Consistent marginals for the spin-½ Heisenberg two-sublattice chain with a staggered field along z

Each cell n ∈ ℤ has spins aₙ and bₙ of length ½ (ħ = 1), and

H = Σₙ [aₙ·bₙ + bₙ·aₙ₊₁ + 0.5 aᶻₙ − 0.5 bᶻₙ].

Bound the ground-state energy per cell, e, by requiring a cluster's density matrix to look translation invariant.

Gaps and percentages come from the printed, rounded numbers, unless stated otherwise.

On the consecutive sites a₁, b₁, a₂, b₂, a₃ (written a₁…a₃), sharing each term equally among its copies gives

K = (1/2) (a₁·b₁ + a₂·b₂ + b₁·a₂ + b₂·a₃) + (1/6) (aᶻ₁ + aᶻ₂ + aᶻ₃) − (1/4) (bᶻ₁ + bᶻ₂),

whose translates add up to H. The lowest sectors of K begin at −0.504 for total Sᶻ = −3/2 (5 states), −1.2756 for −½ (10) and −0.922 for ½ (10). So e ≥ −1.2756 (bounds are verified and rounded outwards). Averaged over translations, the true state has the same reduced density matrix (marginal) on a₁b₁a₂ and a₂b₂a₃, and minimizing ⟨K⟩ under that condition raises the bound to −1.2235. To see what matters, each row below requires one more operator to have the same mean on all its copies in the cluster. Each was picked for its gain and simplicity, from up to 13 tried at that step.

operator | copies' means in the previous optimal density matrix | e ≥ | part of the full gain so far | lost if only this row is dropped (from unrounded values)
aᶻₙbᶻₙ | −0.226, −0.188 | −1.2532 | 43% | 0.4%
bᶻₙaᶻₙ₊₁ | −0.188, −0.223 | −1.2332 | 81% | 0.4%
aᶻₙ | −0.424, −0.366, −0.424 | −1.2288 | 90% | 16%
aₙ·bₙ | −0.426, −0.408 | −1.2283 | 91% | 9%
bₙ·aₙ₊₁ | −0.401, −0.433 | −1.2235 | 100% | 9%

The multipliers of these conditions add terms that cancel between translates. Rounded, they give the certificate

K′ = 0.2 a₁·b₁ + 0.8 a₂·b₂ + 0.8 b₁·a₂ + 0.2 b₂·a₃ − 0.2 aᶻ₁ + 0.9 aᶻ₂ − 0.2 aᶻ₃ − 0.25 bᶻ₁ − 0.25 bᶻ₂ + 0.25 aᶻ₁bᶻ₁ − 0.25 aᶻ₂bᶻ₂ − 0.25 bᶻ₁aᶻ₂ + 0.25 bᶻ₂aᶻ₃.

The lowest sectors of K′ begin at −1.2247 for total Sᶻ = −½, −1.219 for ½ and −1.175 for 3/2. So e ≥ −1.2247. The last row's −1.2235 uses the multipliers before rounding, in a separate certificate.

Matrix-product states of bond dimension χ give e ≤ −1.2193 (χ = 2), −1.221116 (χ = 4) and −1.221122 (χ = 8 to 32). The best product state found has −1.000000, so the correlation energy is about 0.221122. The table's three lower bounds impose no condition, equal means for the terms of H, and equal marginals. The gap from the third to −1.221122 is given relative to the correlation energy.

best cluster tried of each length | states | no condition | terms of H | marginals | gap | time
a₁b₁a₂ | 8 | −1.319 | −1.319 | −1.319 | 44% | 0.4 s
a₁…b₂ | 16 | −1.299 | −1.241 | −1.241 | 9.0% | 0.05 s
a₁…a₃ | 32 | −1.2756 | −1.2238 | −1.2235 | 1.1% | 0.06 s
a₁…b₃ | 64 | −1.267 | −1.2232 | −1.2231 | 0.89% | 0.08 s
a₁…a₄ | 128 | −1.258 | −1.22164 | −1.22137 | 0.11% | 0.1 s
a₁…b₄ | 256 | −1.254 | −1.22153 | −1.22137 | 0.11% | 0.3 s
a₁…a₅ | 512 | −1.249 | −1.22133 | −1.221158 | 0.016% | 3 s

Hence −1.221158 ≤ e ≤ −1.221122. The lower bound comes from the marginals on a₁…a₅, by a separate certificate that is not printed. On a₁…a₅, operators outside H close 83% of the gap left at −1.22133.

uncertified mean | optimum on 5 spins | on 9 | trial state
aₙ·bₙ | −0.410 | −0.406 | −0.406
bₙ·aₙ₊₁ | −0.410 | −0.406 | −0.406
aᶻₙ | −0.404 | −0.409 | −0.409
bᶻₙ | 0.402 | 0.409 | 0.409
aᶻₙbᶻₙ | −0.207 | −0.208 | −0.208
bᶻₙaᶻₙ₊₁ | −0.207 | −0.208 | −0.208

The optimum has entropy 0.44 bits on a₁…a₃ but 0.57 on a₁b₁a₂, a drop that no translation-invariant state can have. On a₁…a₅ the drop is 0.10 bits.

With coefficient g on O = −aᶻₙ + bᶻₙ, equal marginals within a₁…b₄ and freshly optimized trial states with χ ≤ 16 give:

g | e ≥ | e ≤ | product state | gap | ⟨O⟩ at the optimum | in the trial state
−0.25 | −1.0301 | −1.0283 | −0.7500 | 0.65% | 0.695 | 0.710
−0.5 | −1.22137 | −1.221122 | −1.000000 | 0.11% | 0.816 | 0.818
−0.75 | −1.433272 | −1.433216 | −1.250000 | 0.031% | 0.873 | 0.874
−1 | −1.656157 | −1.656140 | −1.500000 | 0.011% | 0.907 | 0.907
−1.5 | −2.120129 | −2.120125 | −2.000000 | 0.0033% | 0.944 | 0.944